Freezing one spin at a time: a lower bound for a 16-site piece of the square lattice in the Hubbard model

The sites, with one orbital each, lie on a square grid:

 1   2   3
 4   5   6
 7   8   9  10  11
        12      13
        14  15  16

The 20 nearest-neighbour bonds are 1–2–3, 4–5–6, 7–8–9–10–11, 14–15–16, 1–4, 2–5, 3–6, 4–7, 5–8, 6–9, 9–12, 11–13, 12–14 and 13–16. The Hamiltonian is H = −Σ tᵢⱼhᵢⱼ + U Σ nᵢ↑nᵢ↓, where hᵢⱼ = Σσ (c†ᵢσ cⱼσ + h.c.) hops along a bond. The hopping tᵢⱼ is 2 on 5–6 and 5–8, and 1 on the other bonds, with U = 3.

We bound E₀, the lowest energy of this finite lattice model with 14 electrons, from below using only 16×16 matrices.

Bounds are rounded outwards (lower ones down, upper ones up), unless marked “about”. Gaps and percentages come from the printed numbers.

The one-electron levels are ±3.756, ±2.025, ±1.610, ±1.414 (twice), ±1.096 and 0 (four times), so 14 free electrons leave an open shell, with two in the four orbitals at 0. Minimizing the one-body part and the interaction separately gives about −22.63. From above, the best determinant found, which breaks spin symmetry with |n↑ − n↓| up to 0.72, gives −14.317 and a matrix-product state of bond dimension 200 gives E₀ ≤ −15.767, a correlation energy of 1.450.

Every multiplet has a state with seven electrons of each spin. Write H = H↑ + H↓, where H↑ has the up spins' one-body terms and half of the interaction. The down electrons don't move in H↑ (a Falicov–Kimball model), so its minimum is found by freezing them on seven sites, raising those by 1.5, and filling the lowest seven levels. H↓ has the same minimum. There are 11,440 patterns, in 3,518 symmetry classes, and all were bounded in interval arithmetic in 0.2 s. These are the lowest eight and the highest two. A bond is cut if just one of its ends holds a frozen electron.

frozen on | equivalent patterns | bonds cut | moving electrons there | energy ≥
{2, 3, 4, 7, 10, 12, 13} | 2 | 12 | 1.26 | −8.5531
{2, 3, 4, 7, 10, 13, 15} | 2 | 12 | 1.27 | −8.5469
{3, 7, 10, 12, 13, 14, 16} | 2 | 10 | 1.24 | −8.5302
{3, 7, 10, 11, 12, 14, 16} | 1 | 10 | 1.25 | −8.5244
{1, 3, 7, 10, 13, 14, 16} | 2 | 12 | 1.27 | −8.5206
{2, 3, 7, 10, 12, 13, 15} | 2 | 13 | 1.30 | −8.5174
{2, 3, 4, 7, 11, 14, 16} | 1 | 12 | 1.28 | −8.5130
{3, 6, 7, 8, 10, 12, 13} | 2 | 12 | 1.32 | −8.5078
{1, 2, 4, 5, 10, 11, 13} | 2 | 6 | 1.98 | −7.6469
{1, 2, 4, 5, 13, 15, 16} | 1 | 6 | 1.99 | −7.6451

With {2, 3, 4, 7, 10, 12, 13} frozen, the filled levels are −3.555, −1.657, −1.168, −0.918, −0.644, −0.611 and 0, and the next is 0.909. Before rounding, the filled levels add up to the table's first energy, so E₀ ≥ 2×(−8.5531) = −17.1062. That closes 80% of the distance from −22.63 to the upper bound and leaves 92% of the correlation energy.

Nothing yet makes the frozen and the moving electrons share one density, as the two spins do at Sᶻ = 0 in any multiplet. Adding Σ wᵢ(nᵢ↑ − nᵢ↓) to H↑ and subtracting it from H↓ leaves H unchanged, and keeps the halves mirror images. A moving electron now pays wᵢ and a frozen one −wᵢ. The table gives mean densities per spin and site for the pattern above, each rounded on its own, and tuned values of w, with w₁ = 0.

equivalent sites | frozen | moving | trial state | w
1 | 0 | 0.71 | 0.45 | 0
2, 4 | 1 | 0.18 | 0.41 | −0.02
3, 7 | 1 | 0.15 | 0.47 | −0.08
5 | 0 | 0.52 | 0.45 | 0.08
6, 8 | 0 | 0.59 | 0.39 | 0
9 | 0 | 0.73 | 0.40 | −0.01
10, 12 | 1 | 0.20 | 0.47 | −0.04
11, 14 | 0 | 0.73 | 0.42 | −0.03
13, 15 | 1/2 | 0.32 | 0.47 | −0.03
16 | 0 | 0.69 | 0.43 | −0.03

lowest patterns now | bonds cut | filled levels' sum ≥ | Σw over the pattern | energy ≥
{1, 3, 5, 7, 9, 13, 15} | 18 | −8.5364 | −0.15 | −8.3864
{1, 3, 5, 9, 11, 13, 15} | 16 | −8.4798 | −0.1 | −8.3798
{1, 3, 5, 9, 10, 13, 14} | 16 | −8.4894 | −0.11 | −8.3794
{2, 6, 8, 10, 13, 14, 16} | 15 | −8.5285 | −0.15 | −8.3785
{2, 4, 6, 10, 13, 14, 16} | 15 | −8.5482 | −0.17 | −8.3782
{2, 3, 4, 5, 9, 11, 16} | 14 | −8.4880 | −0.11 | −8.3780

So E₀ ≥ 2×(−8.3864) = −16.7728, and the gap shrinks by 25%, to 69% of the correlation energy. For other U and electron numbers N the same steps give:

U | N | a lowest pattern at w = 0 | bonds cut | E₀ ≥ | with tuned w | E₀ ≤ (determinant)
−4 | 14 | {1, 3, 5, 9, 11, 14, 16} | 18 | −41.291 | −41.197 | −38.016
0.5 | 14 | {2, 3, 4, 7, 10, 12, 13} | 12 | −21.447 | −21.398 | −21.155
2 | 14 | {2, 3, 4, 7, 10, 12, 13} | 12 | −18.541 | −18.332 | −16.890
4 | 14 | {2, 3, 4, 7, 10, 12, 13} | 12 | −15.994 | −15.506 | −12.320
8 | 14 | {3, 7, 10, 12, 13, 14, 16} | 10 | −13.521 | −12.511 | −8.491
16 | 14 | {3, 7, 10, 12, 13, 14, 16} | 10 | −11.798 | −10.327 | −6.247
3 | 8 | {1, 2, 3, 7} | 5 | −16.923 | −16.347 | −14.953
3 | 10 | {1, 2, 3, 4, 10} | 6 | −18.041 | −17.730 | −15.781
3 | 12 | {2, 3, 7, 10, 12, 16} | 11 | −18.124 | −17.798 | −15.849
3 | 16 | {2, 4, 6, 8, 10, 12, 13, 15} | 20 | −15.590 | −15.590 | −12.737
3 | 18 | {1, 5, 6, 8, 9, 11, 13, 14, 16} | 12 | −11.107 | −10.773 | −8.317
3 | 20 | {1, 2, 5, 6, 8, 9, 11, 13, 14, 15} | 11 | −6.124 | −5.798 | −3.849